Relaxation rate of a kinetically constrained spin chain

In equilibrium the sites of an infinite chain independently hold 0 or 1, with probabilities 1/2 and 1/2. Site i is redrawn at rate 1 in the surroundings ·01, ·11 and at rate 2 in the surroundings ·10 (the dot is site i), and is frozen otherwise. Bound the generator's gap Δ.

All bounds are rounded outwards (lower ones down, upper ones up). The percentage width comes from the printed bounds.

Minus the generator is H = Σhᵢ, where hᵢ = g(1 − average over site i), and the rate g depends on the context, which is written with a dot for that site. A site with 11 on its right is always mobile, so that string can spread to free any site, and only constants are invariant.

On 2 free sites (in parentheses) between fixed ones, the nonzero blocks of H are
(00,01,10,11)01: [[1,−1,0,0], [−1,3,0,−2], [0,0,1,−1], [0,−2,−1,3]]/2, characteristic polynomial x(x − 1)(x² − 3x + 1), eigenvalues 0, (3 − √5)/2, 1, (3 + √5)/2
(00,01,10,11)10: [[3,−2,−1,0], [−2,3,0,−1], [−1,0,3,−2], [0,−1,−2,3]]/2, eigenvalues 0, 1, 2, 3
(00,01,10,11)11: [[2,−1,−1,0], [−1,2,0,−1], [−1,0,2,−1], [0,−1,−1,2]]/2, eigenvalues 0, 1 (×2), 2
(01,11)00: [[1,−1], [−1,1]], eigenvalues 0, 2

On 3 free sites, the slowest blocks of H are
(000,001,010,011,100,101,110,111)01: [[1,−1,0,0,0,0,0,0], [−1,4,0,−2,0,−1,0,0], [0,0,3,−1,0,0,−2,0], [0,−2,−1,4,0,0,0,−1], [0,0,0,0,1,−1,0,0], [0,−1,0,0,−1,4,0,−2], [0,0,−2,0,0,0,3,−1], [0,0,0,−1,0,−2,−1,4]]/2, characteristic polynomial x(x − 1)(x² − 3x + 1)(4x⁴ − 32x³ + 84x² − 80x + 19), eigenvalues 0, 0.349, (3 − √5)/2, 1, 1.48, …
(000,001,010,011,100,101,110,111)11: [[2,−1,−1,0,0,0,0,0], [−1,3,0,−1,0,−1,0,0], [−1,0,4,−1,0,0,−2,0], [0,−1,−1,3,0,0,0,−1], [0,0,0,0,2,−1,−1,0], [0,−1,0,0,−1,3,0,−1], [0,0,−2,0,−1,0,4,−1], [0,0,0,−1,0,−1,−1,3]]/2, characteristic polynomial x(x − 1)²(x − 2)(2x² − 6x + 3)(2x² − 10x + 11), eigenvalues 0, (3 − √3)/2, 1 (×2), (5 − √3)/2, 2, …

Upper bounds. A test function Σₓe^(ikx)uₓ gives Δ ≤ f/S, its Dirichlet form over its variance, per site. Below, [w] is 1 where the string w occurs and 0 elsewhere. For u = [000000] at k = 0, f sums probability × rate × |change|² over one direction of each move that contributes: 00000(1→0)01 1/256 × 1/2 × 4; 00000(1→0)10 1/256 × 1 × 1; 00000(1→0)11 1/256 × 1/2 × 1; 10000(1→0)01 1/256 × 1/2 × 1. S is the Fourier sum of the covariances at all distances. The best few distinct bounds from each length of string, with k the best multiple of π/2 or π/3 for each u:
u | mean | covariance at distance 0, 1, … | k | S | f | Δ ≤
[0] | 1/2 | 1/4 | 0 | 1/4 | 1/4 | 1
[00] | 1/4 | 3/16, 1/16 | 0 | 5/16 | 1/4 | 4/5
[01] | 1/4 | 3/16, −1/16 | π | 5/16 | 1/2 | 8/5
[000] | 1/8 | 7/64, 3/64, 1/64 | 0 | 15/64 | 1/8 | 8/15
[100] | 1/8 | 7/64, −1/64, −1/64 | π/2 | 9/64 | 3/32 | 2/3
[0000] | 1/16 | 15/256, 7/256, 3/256, 1/256 | 0 | 37/256 | 1/16 | 16/37
[00000] | 1/32 | 31/1024, 15/1024, 7/1024, 3/1024, … | 0 | 83/1024 | 1/32 | 32/83
[000000] | 1/64 | 63/4096, 31/4096, 15/4096, 7/4096, … | 0 | 177/4096 | 1/64 | 64/177
Optimizing u on 2, 3, 7, 9 sites (2, 4, 64, 256 parameters, 0.4 s) gives Δ ≤ 0.793, 0.520, 0.283, 0.249.

Lower bounds. Let εₘ be the least nonzero level of m consecutive terms with the worst fixed boundary. Terms more than 2 apart commute, so their products are ≥ 0, and ‖h‖ ≤ 2. Squaring the block and adding its translates, as Knabe did, then gives Δ ≥ (mεₘ − 2² × 2)/(m − 2), which no length below makes positive. More flexibly, a semidefinite program makes Σᵢⱼhᵢhⱼ/(m − |i − j|) − γΣhᵢ/m + Y⊗1 − 1⊗Y ≥ 0 on the block, where Y acts on the excited states of m − 1 terms, within each class of strings that they connect. Over all translates Y cancels and only distant products are missing, so H² ≥ γH and Δ ≥ γ.
m | largest matrix | εₘ ≥ | that boundary | unknowns in Y | γ | seconds
3 | 8 | 0.3493 | …01 | 19 | fails (≈ −0.22) | 0.01
4 | 16 | 0.2901 | …01 | 91 | 0.0468 | 0.04
5 | 32 | 0.2633 | …01 | 395 | 0.131 | 0.09
6 | 64 | 0.2456 | …01 | 1643 | 0.152 | 2
7 | 128 | 0.2331 | …01 | 6699 | 0.161 | 60
8 | 256 | 0.2237 | …01 | – | not run | 0.1

What mattered at m = 6. Each version of that inequality is limited by a worst block state (uncertified), whose products at distance 0, 1, … add up to about the best γ, in units of its energy. With Y = 0 it has 9, 9, 18, 21, 11, 32% of its energy on successive terms, whereas Y forces equal shares.
version | % of its energy in the leading contexts | products by distance | γ
Y = 0 | ·01: 74, ·10: 18, ·11: 8 | 1.179, −0.349, −1.004, 0.063, 0.025, 0.004 | none
no products beyond distance 2 | ·01: 69, ·10: 17, ·11: 14 | 1.168, −0.206, −0.987 | none
full | ·01: 70, ·10: 16, ·11: 14 | 1.156, −0.168, −0.923, 0.052, 0.031, 0.006 | 0.152

So 0.161 ≤ Δ ≤ 0.249, a width of 35% of the upper bound.